Weighted clusters for the spin-1/2 XY model on the triakis triangular lattice, J = (1, 1), Δ = 0

Spins 1/2 sit on the infinite triakis triangular lattice (the dual of the tiling 3.12²). Its 2D cell has three sites (A, B1, B2), and A(1,0) is A shifted by (1,0) cells. Each cell's nine bonds form two symmetry classes:
class 1, J₁ = 1: A–A(1,0), A–A(0,1), A–A(1,−1) (making a connected net)
class 2, J₂ = 1: A–B1, A–B1(1,0), A–B1(0,1), A–B2, A–B2(−1,0), A–B2(0,−1) (making a connected net)
H = Σ J (SˣᵢSˣⱼ + SʸᵢSʸⱼ + Δ SᶻᵢSᶻⱼ) counts each bond once, with Δ = 0 and ħ = 1. Bound the ground-state energy per site, e.

Bounds are rounded outwards (lower ones down, upper ones up), and a tiny safety margin can shift even round values. Gaps and percentages come from the printed numbers.

Let t₁, t₂ be the means of ⟨SˣSˣ + SʸSʸ⟩ over each class and z₁, z₂ those of ⟨SᶻSᶻ⟩ over each class. Then e = t₁ + 2t₂. One bond splits by its total Sᶻ, with levels −0.5, 0.5, 0. Term by term, e ≥ −3 × 0.5 = −1.5000.

Any state bounds e from above. These repeat a unit along the given cell vectors, perhaps with commuting or disjoint gates on top, so that interval arithmetic can evaluate them on the infinite lattice.
optimized unit | repeated by | e ≤
six unentangled spins | (1,0) (1,−2) | −0.2916
six spins with 18 commuting gates exp(−iθSᶻSᶻ), one a bond, in local axes | (1,0) (1,−2) | −0.3539
one 15-site cluster | (2,−3) (1,1) | −0.3382
one 16-site and two 1-site clusters joined by three 4-site gates | (2,−2) (1,2) | −0.3537

For Anderson's cluster bound, spread one cell's total couplings, 3 for t₁, 6 for t₂, 0 for z₁ and 0 for z₂, over the matching terms in a cluster, to make an operator W. Averaged over its symmetry copies, ⟨W⟩ = 3e in the ground state, so e ≥ λ/3 for its lowest eigenvalue λ. The weights can be tuned, and other terms added with weights that cancel over equivalent places, since neither changes that average. These are six of 50 clusters tried with tuned weights, each the best trade-off of bound and simplicity in its size range, except V, picked as a weaker contrast:
I, B1 with its three neighbours and one further site: B1, A, A(−1,0), A(0,−1), B2(−1,−1)
II, a tetrahedron with three of its 21 neighbours: A, B1, A(−1,0), A(0,−1), B2(−1,0), A(−1,1), B2(−1,−1)
III, B1 with its three neighbours and five further sites: B1, A, A(−1,0), A(0,−1), B2(−1,−1), B2(−1,0), B2(0,−1), A(1,−1), A(−1,1)
IV, B1 with its three neighbours and eight further sites: B1, A, A(−1,0), A(0,−1), B2(−1,0), B2(0,−1), A(1,−1), A(−1,1), A(1,0), A(0,1), B1(1,0), B1(0,1)
V, a class-1 triangle with nine of its 22 neighbours: A, A(1,0), A(0,1), B1(1,0), B1(0,1), B1(1,1), A(1,1), A(1,−1), A(−1,1), B1, B1(2,0), B1(0,2)
VI, A with its twelve neighbours: A, A(1,0), A(−1,0), A(0,1), A(0,−1), A(1,−1), A(−1,1), B1, B2, B1(1,0), B1(0,1), B2(−1,0), B2(0,−1)

The table has certified lower bounds on e, with the number of free weights in brackets. The gap is from a row's best bound to the best trial state's energy, relative to that energy's magnitude, 0.3539.
cluster | sites | bonds by class | equal weights | tuned weights | added pair terms | added four-site terms | gap | seconds
I | 5 | 3+5 | −0.5403 | −0.4573 (6) | none free | −0.4536 (10) | 28% | <0.1
II | 7 | 5+8 | −0.4874 | −0.4333 (22) | −0.4330 (28) | −0.4209 (192) | 19% | 0.5
III | 9 | 7+11 | −0.4652 | −0.4236 (16) | −0.4195 (26) | not run | 19% | 0.4
IV | 12 | 12+15 | −0.4610 | −0.3920 (26) | −0.3916 (54) | not run | 11% | 3
V | 12 | 9+12 | −0.5309 | −0.4336 (6) | −0.4309 (12) | not run | 22% | 1
VI | 13 | 12+18 | −0.4051 | −0.3813 (4) | none free | not run | 7.7% | 1
On VI, tuned weights close 46% of the gap from −0.4051 and added pair terms none. The 9 sites of III beat the 12 of V by 0.0114.

Number the sites of VI from 1 to 13. Each row's terms share its weight evenly.
for | terms | equal weight | mean in a ground state of that W | tuned weight
t₁ | 1–2, 1–3, 1–4, 1–5, 1–6, 1–7 | 1.5 | 0.037 | 2.3
t₁ | 2–4, 2–6, 3–5, 3–7, 4–7, 5–6 | 1.5 | −0.099 | 0.7
t₂ | 1–8, 1–9, 1–10, 1–11, 1–12, 1–13 | 2 | −0.223 | 2.7
t₂ | 2–9, 2–10, 3–8, 3–12, 4–9, 4–11, 5–8, 5–13, 6–10, 6–13, 7–11, 7–12 | 4 | −0.169 | 3.3
z₁ | 1–2, 1–3, 1–4, 1–5, 1–6, 1–7 | 0 | 0.003 | 0
z₁ | 2–4, 2–6, 3–5, 3–7, 4–7, 5–6 | 0 | −0.042 | 0
z₂ | 1–8, 1–9, 1–10, 1–11, 1–12, 1–13 | 0 | −0.045 | 1.1
z₂ | 2–9, 2–10, 3–8, 3–12, 4–9, 4–11, 5–8, 5–13, 6–10, 6–13, 7–11, 7–12 | 0 | −0.066 | −1.1
Equal weights let t₁ be −0.099 on 2–4 but 0.037 on the equivalent 1–2. Tuning gives these two terms the weights 0.12 and 0.38, and both means become 0.028 in a mixture of the tuned W's lowest states. For total Sᶻ = 1/2, 3/2, 5/2, 7/2, 9/2, W's lowest levels are −1.1428, −1.1441, −1.1329, −1.0941, −1.0346, and no other sector goes below the least of them. With these rounded weights, interval Cholesky factorization proves W ≥ −1.1441, so e ≥ −0.3814. The table's −0.3813 comes from a separate certificate, with the weights tuned to seven decimals.

The best lower bound is the table's entry for VI with tuned weights, whose certificate isn't printed. So −0.3813 ≤ e ≤ −0.3539, which is 0.0623 to 0.0897 below the unentangled state's −0.2916.
uncertified mean | optimum of cluster VI | best trial state | difference × coefficient in e
t₁ | 0.0283 | 0.1248 | 0.0965
t₂ | −0.2048 | −0.2394 | −0.0692
z₁ | 0.0000 | 0.0309 | 0.0000
z₂ | −0.0588 | −0.0621 | 0.0000
The last column adds up to 0.0273, which differs from cluster VI's gap of 0.0274 owing to rounding.

Retuning cluster IV, without added terms, at other values of Δ gives these bounds, beside its uncertified means:
Δ | e ≥ | t₁ | t₂ | z₁ | z₂
−0.6 | −0.4501 | 0.00 | 0.00 | 0.25 | 0.25
−0.4 | −0.3478 | 0.01 | −0.19 | 0.03 | −0.05
−0.2 | −0.3672 | 0.02 | −0.20 | 0.01 | −0.06
0.2 | −0.4194 | 0.03 | −0.21 | 0.002 | −0.07
0.4 | −0.4485 | 0.03 | −0.21 | −0.002 | −0.07
0.8 | −0.5120 | 0.02 | −0.20 | −0.01 | −0.08
Used as a trial state at another Δ, the original ground state has energy e + (z₁ + 2z₂)(Δ), which can't be below that row's bound. Since e ≤ −0.3539, Δ = 0.8 gives z₁ + 2z₂ ≥ (−0.5120 + 0.3539)/0.8 ≥ −0.198 and Δ = −0.4 gives z₁ + 2z₂ ≤ (−0.3478 + 0.3539)/(−0.4) ≤ −0.015.